Rotating before bounding: a Kitaev–Γ model on an open chain of four sites

Each site has a spin ½ with Pauli matrices X, Y, Z, and a string is a product of these. Enclose the lowest eigenvalue E₀ of
  (a) H = −2X₁X₂ − 2Z₂Z₃ − 2X₃X₄ + Y₁Z₂ + Z₁Y₂ + X₂Y₃ + Y₂X₃ + Y₃Z₄ + Z₃Y₄
  (b) H = −Z₁Z₂ − 2X₂X₃ − Z₃Z₄ + 2X₁Y₂ + 2Y₁X₂ − Y₂Z₃ − Z₂Y₃ + X₃Y₄ + Y₃X₄

Bounds, including intermediate ones, are rounded outwards (lower ones down, upper ones up). Percentages come from the rounded numbers as printed.

(a) A sum Σ aP of mutually anticommuting strings squares to Σ a², so it is at least −√(Σ a²). Splitting the terms into such groups,
  −2X₁X₂ + Y₂X₃ ≥ −√(4 + 1) = −√5
  −2Z₂Z₃ − 2X₃X₄ ≥ −√(4 + 4) = −2√2
  X₂Y₃ + Z₃Y₄ ≥ −√(1 + 1) = −√2
  Y₁Z₂ + Z₁Y₂ + Y₃Z₄ ≥ −3 (term by term)
and E₀ ≥ −3 − 3√2 − √5 ≥ −9.4788.

A unitary U = exp(iθG/2) keeps the spectrum but changes this bound, so G and θ can be chosen to improve it. A string P that anticommutes with G becomes U†PU = cP + i·sPG, where c = cos θ and s = sin θ. G = X₁Y₂Z₃ with c = 0.6, s = 0.8 sends
  −2X₁X₂ → −1.2X₁X₂ + 1.6Z₂Z₃, −2Z₂Z₃ → −1.2Z₂Z₃ − 1.6X₁X₂, −2X₃X₄ → −1.2X₃X₄ − 1.6X₁Y₂Y₃X₄, Z₁Y₂ → 0.6Z₁Y₂ − 0.8Y₁Z₃, Y₂X₃ → 0.6Y₂X₃ + 0.8X₁Y₃, Y₃Z₄ → 0.6Y₃Z₄ − 0.8X₁Y₂X₃Z₄
and gives H′ = −2.8X₁X₂ + 0.4Z₂Z₃ − 1.2X₃X₄ − 1.6X₁Y₂Y₃X₄ + Y₁Z₂ + 0.6Z₁Y₂ − 0.8Y₁Z₃ + X₂Y₃ + 0.6Y₂X₃ + 0.8X₁Y₃ + 0.6Y₃Z₄ − 0.8X₁Y₂X₃Z₄ + Z₃Y₄.
G = Y₁Y₂Y₃ with c = 0.6, s = −0.8 sends
  −1.2X₃X₄ → −0.72X₃X₄ − 0.96Y₁Y₂Z₃X₄, −1.6X₁Y₂Y₃X₄ → −0.96X₁Y₂Y₃X₄ − 1.28Z₁X₄, Y₁Z₂ → 0.6Y₁Z₂ − 0.8X₂Y₃, 0.6Z₁Y₂ → 0.36Z₁Y₂ − 0.48X₁Y₃, −0.8Y₁Z₃ → −0.48Y₁Z₃ + 0.64Y₂X₃, X₂Y₃ → 0.6X₂Y₃ + 0.8Y₁Z₂, 0.6Y₂X₃ → 0.36Y₂X₃ + 0.48Y₁Z₃, 0.8X₁Y₃ → 0.48X₁Y₃ + 0.64Z₁Y₂, Z₃Y₄ → 0.6Z₃Y₄ − 0.8Y₁Y₂X₃Y₄
and gives H″ = −2.8X₁X₂ + 0.4Z₂Z₃ − 0.72X₃X₄ − 0.96Y₁Y₂Z₃X₄ − 0.96X₁Y₂Y₃X₄ − 1.28Z₁X₄ + 1.4Y₁Z₂ − 0.2X₂Y₃ + Z₁Y₂ + Y₂X₃ + 0.6Y₃Z₄ − 0.8X₁Y₂X₃Z₄ + 0.6Z₃Y₄ − 0.8Y₁Y₂X₃Y₄.

Grouping again,
  −2.8X₁X₂ − 1.28Z₁X₄ − 0.96X₁Y₂Y₃X₄ ≥ −3.225
  1.4Y₁Z₂ + Y₂X₃ − 0.96Y₁Y₂Z₃X₄ ≥ −1.971
  Z₁Y₂ − 0.8X₁Y₂X₃Z₄ ≥ −1.281
  0.4Z₂Z₃ + 0.6Y₃Z₄ ≥ −0.722
  −0.2X₂Y₃ + 0.6Z₃Y₄ ≥ −0.633
  −0.72X₃X₄ − 0.8Y₁Y₂X₃Y₄ ≥ −1.077
so E₀ ≥ −8.909.

For an upper bound, use the original H and start from the state with X₁X₂ = X₃X₄ = 1, Z₁Y₂ = Z₃Y₄ = −1. Apply U in turn for
  G = Z₂Y₃X₄, c₁ = 24/25, s₁ = 7/25
  G = X₂X₃Y₄, c₂ = 24/25, s₂ = 7/25
  G = X₁Z₂X₃, c₃ = 40/41, s₃ = 9/41
Only products of the fixed strings have nonzero means in the starting state, so ⟨X₁X₂⟩ = c₁c₃ − s₁s₂s₃ = 23559/25625, ⟨Z₂Z₃⟩ = s₁c₃ + c₁s₂s₃ = 8512/25625, ⟨X₃X₄⟩ = c₁c₂ = 576/625, ⟨Y₁Z₂⟩ = ⟨Z₃Y₄⟩ = −c₂c₃ = −192/205, ⟨Z₁Y₂⟩ = −c₁c₂ = −576/625, ⟨X₂Y₃⟩ = −s₂ = −7/25, ⟨Y₂X₃⟩ = −s₁s₂c₃ − c₁s₃ = −1472/5125, ⟨Y₃Z₄⟩ = −c₁c₃ + s₁s₂s₃ = −23559/25625. This gives ⟨H⟩ = −2·(23559/25625) − 2·(8512/25625) − 2·(576/625) − 192/205 − 576/625 − 7/25 − 1472/5125 − 23559/25625 − 192/205 ≤ −8.6276.

Hence −8.909 ≤ E₀ ≤ −8.6276, a gap of 3.3% of the trial energy's depth below the spectrum's mean (at 0). Numerically (uncertified) E₀ ≈ −8.6332, so the lower bound has 98% of the slack.

(b) Grouping the terms,
  2Y₁X₂ − Y₂Z₃ ≥ −√(4 + 1) = −√5
  2X₁Y₂ − 2X₂X₃ ≥ −√(4 + 4) = −2√2
  −Z₂Y₃ − Z₃Z₄ ≥ −√(1 + 1) = −√2
  −Z₁Z₂ + Y₃X₄ + X₃Y₄ ≥ −3 (term by term)
and E₀ ≥ −3 − 3√2 − √5 ≥ −9.4788.

G = Z₁Y₂X₃ with c = 0.96, s = 0.28 sends
  −Z₁Z₂ → −0.96Z₁Z₂ − 0.28X₂X₃, −2X₂X₃ → −1.92X₂X₃ + 0.56Z₁Z₂, −Z₃Z₄ → −0.96Z₃Z₄ + 0.28Z₁Y₂Y₃Z₄, 2X₁Y₂ → 1.92X₁Y₂ + 0.56Y₁X₃, −Y₂Z₃ → −0.96Y₂Z₃ + 0.28Z₁Y₃, Y₃X₄ → 0.96Y₃X₄ + 0.28Z₁Y₂Z₃X₄
and gives H′ = −0.4Z₁Z₂ − 2.2X₂X₃ − 0.96Z₃Z₄ + 0.28Z₁Y₂Y₃Z₄ + 1.92X₁Y₂ + 0.56Y₁X₃ + 2Y₁X₂ − 0.96Y₂Z₃ + 0.28Z₁Y₃ − Z₂Y₃ + X₃Y₄ + 0.96Y₃X₄ + 0.28Z₁Y₂Z₃X₄.

Grouping again,
  2Y₁X₂ − Z₂Y₃ ≥ −2.237
  −0.4Z₁Z₂ + 0.28Z₁Y₂Z₃X₄ ≥ −0.489
  1.92X₁Y₂ − 2.2X₂X₃ + 0.28Z₁Y₃ ≥ −2.934
  0.56Y₁X₃ − 0.96Y₂Z₃ + 0.96Y₃X₄ ≥ −1.469
  −0.96Z₃Z₄ + 0.28Z₁Y₂Y₃Z₄ ≥ −1
  X₃Y₄ ≥ −1
so E₀ ≥ −9.129.

For an upper bound, use the original H and start from the state with Y₁X₂ = X₁Y₂ = X₃Y₄ = −1, Z₃Z₄ = 1. Apply U in turn for
  G = X₂Y₃Z₄, c₁ = 12/13, s₁ = −5/13
  G = Y₂Y₃Y₄, c₂ = 24/25, s₂ = −7/25
  G = X₁X₂Y₃, c₃ = 40/41, s₃ = 9/41
Then ⟨Z₁Z₂⟩ = c₁c₂ = 288/325, ⟨X₂X₃⟩ = −s₁c₃ − c₁s₂s₃ = 5756/13325, ⟨Z₃Z₄⟩ = c₁c₃ − s₁s₂s₃ = 57/65, ⟨X₁Y₂⟩ = −c₁c₃ + s₁s₂s₃ = −57/65, ⟨Y₁X₂⟩ = ⟨X₃Y₄⟩ = −c₂c₃ = −192/205, ⟨Y₂Z₃⟩ = −s₂ = 7/25, ⟨Z₂Y₃⟩ = s₁s₂c₃ + c₁s₃ = 4/13, ⟨Y₃X₄⟩ = −c₁c₂ = −288/325. This gives ⟨H⟩ = −288/325 − 2·(5756/13325) − 57/65 + 2·(−57/65) + 2·(−192/205) − 7/25 − 4/13 − 192/205 − 288/325 ≤ −8.6644.

Hence −9.129 ≤ E₀ ≤ −8.6644, a gap of 5.4% of the trial energy's depth below the spectrum's mean (at 0). Numerically E₀ ≈ −8.6743, so the lower bound has 98% of the slack.